Casimir bounds for Mn₇ as a pair of butterflies sharing a body site

All 7 sites are Mn²⁺ (s = 5/2). H = Σ J Sᵢ·Sⱼ over 10 bonds (model values, cm⁻¹):
J = 6 on 1–2, 2–3
J = 2 on 1–4, 1–5, 3–6, 3–7
J = 1 on 2–4, 2–5, 2–6, 2–7
Bound E₀, the lowest of its 279,936 energies, by splitting H into solvable pieces.

Bounds are rounded outwards (lower ones down, upper ones up). Gaps, the slack and its shares come from the printed numbers.

If H is a sum of pieces, E₀ is at least the sum of their lowest eigenvalues. S(A) sums the spins on the sites A, so S(A)² = Σ s(s+1) + 2Σ Sᵢ·Sⱼ. Two such spins of sizes a and b, coupled to c (written a ⊗ b → c), have S(A)·S(B) = [c(c+1) − a(a+1) − b(b+1)]/2. Images are under the 8 symmetries generated by (6 7), (4 5) and (1 3)(4 6)(5 7).

Minimizing each bond, E₀ ≥ −2×6×(5/2)×(5/2 + 1) − 4×2×(5/2)×(5/2 + 1) − 4×(5/2)×(5/2 + 1) = −210. That would need S₂·S(1,3…7) = −6×8.75 = −52.5, below its minimum −40.

A star is a site with some of its neighbours. A linear program shares the couplings among stars:
  2 S₁·S(2,4,5) ≥ −2×(5/2)×(15/2 + 1) = −42.5; likewise S₃·S(2,6,7)
  S₂·S(1,3,4) ≥ −(5/2)×(15/2 + 1) = −21.25; likewise S₂·S(1,3,5), S₂·S(1,3,6) and S₂·S(1,3,7)
Pairs in several pieces get their full J: 2 + 4×1 = 6 on 1–2 (and pairs equivalent by symmetry). So E₀ ≥ −2×42.5 − 4×21.25 = −170. No weights do better: ⟨Sᵢ·Sⱼ⟩ = −7.5 on 1–2, 2–3; −6.875 on 1–4, 1–5, 3–6, 3–7; −6.25 on 2–4, 2–5, 2–6, 2–7 obeys all such inequalities at this energy. But it makes S(1,2,4)² = 26.25 + 2×(−7.5 − 6.875 − 6.25) = −15, below its minimum 0.75.

Adding triangles:
  S₁·S(2,4,5) ≥ −(5/2)×(15/2 + 1) = −21.25; likewise S₃·S(2,6,7)
  0.5 S(1,2,4)² ≥ 0.5×(1/2)×(3/2) = 0.375; likewise S(1,2,5)², S(2,3,6)² and S(2,3,7)²
  3 S₂·S(1,3) ≥ −3×(5/2)×(5 + 1) = −45
Pairs in several pieces get their full J: 3 + 3×1 = 6 on 1–2; 2×1 = 2 on 1–4 (and pairs equivalent by symmetry). Subtract the squares' s(s+1) terms, 6×8.75 = 52.5. So E₀ ≥ −2×21.25 + 4×0.375 − 45 − 52.5 = −138.5. Bicliques such as S(1,2)·S(4,5) gain nothing.

S(A)², S(B)² and S(A)·S(B) commute, so mixed pieces are solvable too, bonded or not:
  2 S₁·S(2,4) + 0.5 S(2,4)² is least at 5/2 ⊗ 5 → 5/2: 2×(−15) + 0.5×30 = −15 [4 images]
  2 S₂·S(1,3) ≥ −2×(5/2)×(5 + 1) = −30
Pairs in several pieces get their full J: 3×2 = 6 on 1–2 (and pairs equivalent by symmetry). Subtract the squares' s(s+1) terms, 4×8.75 = 35. So E₀ ≥ −4×15 − 30 − 35 = −125.

Any state's mean energy bounds E₀ from above. A collinear state with 2, 4, 5, 6, 7 down frustrates 2–4, 2–5, 2–6, 2–7 and gives −2×37.5 − 4×12.5 + 4×6.25 = −100. In a coupled state Sᵢ acts as gᵢS(A) (projection theorem), with g = 1 at first. Joining A to B adds the energy K times the product S(A)·S(B), where K = Σ J gᵢgⱼ over the bonds between them:
  Align S(1,3) to 5: g = 1/2.
  Align S(4,5,6,7) to 10: g = 1/4.
  S(1,3) with S₂, 5 ⊗ 5/2 → 5/2: product (8.75 − 30 − 8.75)/2 = −15, K = 2×6×(1/2) = 6, energy −90; g scales by (30 − 15)/8.75 = 12/7 and −5/7.
  S(1,2,3) with S(4,5,6,7), 5/2 ⊗ 10 → 15/2: product (63.75 − 8.75 − 110)/2 = −27.5, K = 4×2×(1/4)×(6/7) + 4×1×(−5/7)×(1/4) = 1, energy −27.5.
So E₀ ≤ −90 − 27.5 = −117.5, with S = 15/2.

method | certified E₀ | relative gap to −119.28
10 bonds | ≥ −210.00 | 76%
+ 69 stars | ≥ −170.00 | 43%
+ 4 triangles | ≥ −138.50 | 16%
+ 2 bicliques | ≥ −138.50 | 16%
5 pieces as above | ≥ −125.00 | 4.8%
SDP, ⟨O†O⟩ ≥ 0 for O linear in the spins (7 moments, <0.1 s) | ≥ −140.01 | 17%
SDP, O quadratic (61 moments, <0.1 s) | ≥ −119.69 | 0.34%
collinear | ≤ −100.00 | 16%
coupled | ≤ −117.50 | 1.5%
matrix-product state (36 multiplets kept, S = 15/2, 0.9 s) | ≤ −119.28 | 0

Uncertified ⟨Sᵢ·Sⱼ⟩, averaged over images, in the matrix-product state (coupled state in brackets): −7.41 (−7.50) on 1–2, −6.26 (−5.89) on 1–4, 4.93 (4.91) on 2–4. The last split's slack, −119.28 + 125 = 5.72, divides among its pieces by how far their means in that state (from unrounded correlations) exceed their minima:
piece | mean | minimum | share with images
2 S₁·S(2,4) + 0.5 S(2,4)² | −13.66 | −15 | 94%
2 S₂·S(1,3) | −29.63 | −30 | 6%